16 free fermions in a floor plan of twelve rectangles

· A · · ·
B C D · ·
E F G H I
· J K L ·

The lettered columns are 2, 2, 1, 2 and 1 wide, and the rows, from the top, 1, 2, 2 and 2 high. Spinless fermions fill the lowest 16 levels λₙ of the continuum −∇² in their union, which has hard walls. Bound each level and the total energy. Which particle numbers close a shell?

Bounds, including those on the gaps between levels, are rounded outwards (lower ones down, upper ones up). Gaps and percentages come from the printed bounds.

With area 38, the Li–Yau bound on the sum is 2π×16²/38 ≥ 42.32. Cutting the region into rectangles, and freeing each side that isn't entirely wall, lowers every level. A rectangle's levels are π² times the sum of (half-waves/length)² along x and y:

piece | size | hard on | levels/π²
A | 2×1 | left, right, top | (1/2)² + (1/2)² = 1/2; too high: 1 + (1/2)² = 5/4
BCDEFG | 5×4 | left | (1/10)² + 0 = 1/100; (1/10)² + (1/4)² = 29/400; (3/10)² + 0 = 9/100; (3/10)² + (1/4)² = 61/400; (1/2)² + 0 = 1/4; (1/10)² + (1/2)² = 13/50; (1/2)² + (1/4)² = 5/16; (3/10)² + (1/2)² = 17/50; (7/10)² + 0 = 49/100; (1/2)² + (1/2)² = 1/2; too high: (7/10)² + (1/4)² = 221/400
HI | 3×2 | right, top | (1/6)² + (1/4)² = 13/144; (1/2)² + (1/4)² = 5/16; too high: (1/6)² + (3/4)² = 85/144
JKL | 5×2 | left, right, bottom | (1/5)² + (1/4)² = 41/400; (2/5)² + (1/4)² = 89/400; (3/5)² + (1/4)² = 169/400; too high: (1/5)² + (3/4)² = 241/400

Hard partitions raise every level:

piece | size | levels/π²
A | 2×1 | too high: (1/2)² + 1 = 5/4
BCDEFG | 5×4 | (1/5)² + (1/4)² = 41/400; (2/5)² + (1/4)² = 89/400; (1/5)² + (1/2)² = 29/100; (2/5)² + (1/2)² = 41/100; (3/5)² + (1/4)² = 169/400; (1/5)² + (3/4)² = 241/400; (3/5)² + (1/2)² = 61/100; (4/5)² + (1/4)² = 281/400; (2/5)² + (3/4)² = 289/400; (4/5)² + (1/2)² = 89/100; too high: (3/5)² + (3/4)² = 369/400
HI | 3×2 | (1/3)² + (1/2)² = 13/36; (2/3)² + (1/2)² = 25/36; too high: (1/3)² + 1 = 10/9
JKL | 5×2 | (1/5)² + (1/2)² = 29/100; (2/5)² + (1/2)² = 41/100; (3/5)² + (1/2)² = 61/100; (4/5)² + (1/2)² = 89/100; too high: (1/5)² + 1 = 26/25

Crouzeix–Raviart levels μₙ on triangles of diameter at most h give 1/λₙ ≤ 1/μₙ + (0.1893h)² (Liu). This proves λ₁₈ ≥ 7.66, which lets the Lehmann–Goerisch method turn 17 piecewise polynomial Ritz functions into lower bounds. Level by level, there are four lower bounds and two upper ones:

n | ≥ cut | ≥ enclosing 8×7 box | ≥ Liu | ≥ Lehmann | ≤ Ritz | ≤ partitioned
1 | 0.098 | 0.355 | 0.675 | 0.67962 | 0.67964 | 1.012
2 | 0.715 | 0.818 | 1.156 | 1.16132 | 1.16133 | 2.196
3 | 0.888 | 0.959 | 1.964 | 1.97879 | 1.97880 | 2.863
4 | 0.891 | 1.422 | 2.082 | 2.09373 | 2.09375 | 2.863
5 | 1.011 | 1.589 | 2.504 | 2.52284 | 2.52286 | 3.565
6 | 1.505 | 1.966 | 3.275 | 3.29768 | 3.29770 | 4.047
7 | 2.195 | 2.193 | 3.366 | 3.39472 | 3.39474 | 4.047
8 | 2.467 | 2.429 | 3.924 | 3.95475 | 3.95477 | 4.170
9 | 2.566 | 2.668 | 4.160 | 4.20062 | 4.20065 | 5.947
10 | 3.084 | 3.200 | 4.581 | 4.61869 | 4.61870 | 6.021
11 | 3.084 | 3.273 | 5.109 | 5.15596 | 5.15599 | 6.021
12 | 3.355 | 3.376 | 5.597 | 5.66209 | 5.66214 | 6.854
13 | 4.169 | 3.839 | 5.845 | 5.91056 | 5.91062 | 6.934
14 | 4.836 | 4.056 | 6.354 | 6.43327 | 6.43335 | 7.131
15 | 4.934 | 4.280 | 6.583 | 6.66274 | 6.66286 | 8.784
16 | 4.934 | 4.610 | 6.928 | 7.01548 | 7.01567 | 8.784

Below, bracketing sums the cut and partitioned columns, and the finer Liu row and the last row sum theirs. The other rows are separate runs. Rows with a polynomial degree use Lehmann–Goerisch and Ritz, on meshes that are plain or graded towards the re-entrant corners. Liu's totals are compared with the last upper bound.

method | size | total ≥ | total ≤ | gap/upper | time
bracketing | 4 and 4 pieces | 40.7 | 81.3 | 50% | –
Liu, h = 0.71 | 486 edges | 56.84 | – | 12% | 70 ms
Liu, h = 0.18 | 8136 edges | 64.10 | – | 0.99% | 1.5 s
degree 2 | 143 functions | no bound, as Ritz value 17 is 7.876 | 67.35 | – | 10 ms
degree 3 | 343 functions | 63.5 | 65.0 | 2.3% | 40 ms
degree 3, graded | 853 functions | 64.42 | 64.81 | 0.60% | 80 ms
degree 5, graded | 3901 functions | 64.74286 | 64.74357 | 0.0011% | 0.4 s

With λ₁₇ ≥ 7.39372, the lower bounds' mean spacing is 0.420. The widest proved gaps follow two particles (at least 0.817, or 1.9 spacings), five particles (at least 0.774, or 1.8 spacings) and seven particles (at least 0.560, or 1.3 spacings). Even the narrowest, after six particles, is at least 0.097, so all 16 levels are simple.